Two spin-½ fermions in a tilted quartic well, in one dimension

Two spin-½ fermions (ħ = m = 1) move in the continuum on the whole line, in the potential v(x) = 0.02x⁴ − 0.12x² + 0.2x. They have the softened dipolar repulsion w(r) = 1/(r² + 1)^(3/2). E is the lowest singlet, and E′ the lowest triplet.

Bounds, including those on v, orbital energies and Onsager's cost, are rounded outwards (lower ones down, upper ones up); a tiny safety margin can shift even round values. Gaps come from the printed numbers.

Cutting the line at ±6 with Neumann conditions can only lower E, and v ≥ 20.399 outside. With one or two particles out there, their repulsion dropped and the rest bounded as below, the energy is at least −0.174 + 20.399 = 20.225 or 2 × 20.399 = 40.798. So a lower bound for |x| < 6 holds on the whole line, up to 20.225.

Inside the cuts, orbitals 1 to 4 have energies of at least −0.174, 0.329, 0.794, 1.403. Dropping w gives E ≥ −2 × 0.174 = −0.348.

Onsager: w is positive definite, so the two particles with countercharges 0.7 and 0.6 at −2 and −0.5 have energy ≥ 0, self-terms included. In place of their repulsion, v gains 0.7w(|x + 2|) + 0.6w(|x + 0.5|), at a cost of ½(2 + 0.7² + 0.6²)w(0) + 0.42w(1.5) ≤ 1.497. The new levels inside the cuts give E ≥ 2 × 0.414 − 1.497 = −0.669, worse than dropping w.

A preliminary trial state gives E ≤ 0.05. Bazley's inequality w ≥ P[P(w + c)⁻¹P]⁻¹P − c holds for any projection P and shift c > 0. If P keeps the orbital products with energy under the cutoff 0.05 + c, all others stay at or above 0.05, and a finite matrix gives the bound. For the orbitals (1,1) alone, ⟨w⟩ ≈ 0.483 would become 1/2.641 − 0.1 ≈ 0.279 at c = 0.1. The cutoff 0.15 keeps one singlet and gives −0.069. The final trial state's main configurations in the first eight orbitals have these uncertified weights.
orbitals | energy | in that matrix's lowest state | in the final trial state
(1,1) | −2 × 0.174 = −0.348 | 1.0000 | 0.8684
(1,2) | −0.174 + 0.329 = 0.155 | left out | 0.0835
(2,2) | 2 × 0.329 = 0.658 | left out | 0.0217
(1,3) | −0.174 + 0.794 = 0.620 | left out | 0.0144
(1,4) | −0.174 + 1.403 = 1.229 | left out | 0.0040
(2,3) | 0.329 + 0.794 = 1.123 | left out | 0.0039
(3,3) | 2 × 0.794 = 1.588 | left out | 0.0022
all others | – | under 0.0005 | 0.0019

Rayleigh–Ritz with walls at ±6 gives upper bounds, and gaps are relative to w's effect, 0.396.
c | cutoff | Neumann states | lower | upper | gap | time
0.1 | 0.15 | 1 | −0.07 | 0.14 | 53% | 50 ms
1 | 1.05 | 4 | 0.037 | 0.069 | 8.1% | 50 ms
3 | 3.05 | 14 | 0.0474 | 0.0502 | 0.71% | 50 ms
7 | 7.05 | 38 | 0.04835 | 0.04863 | 0.071% | 50 ms
15 | 15.05 | 106 | 0.048417 | 0.048434 | 0.0043% | 70 ms
At the fixed cutoff 7.05, c = 0.35 gives 0.045818, c = 3.5 gives 0.048118, c = 7 gives 0.048354 and c = 7.7 gives only the omitted states' 7.05 − 7.7 = −0.65. Altogether 0.048417 ≤ E ≤ 0.048434.

The same method encloses the other state.
state | bound without w (inside the cuts) | main orbitals and weight | lower | upper | minus E
lowest triplet | 0.155 | (1,2), 99% | 0.2491969 | 0.2492053 | [0.2007629, 0.2007883]

Other repulsions give:
w | E | E′ − E
0.1/(r² + 1)^(3/2) | [−0.29982, −0.29981] | [0.46618, 0.46620]
0.25/(r² + 1)^(3/2) | [−0.23136, −0.23135] | [0.41285, 0.41288]
0.5/(r² + 1)^(3/2) | [−0.12583, −0.12581] | [0.33128, 0.33131]
1.5/(r² + 1)^(3/2) | [0.17158, 0.17160] | [0.11657, 0.11660]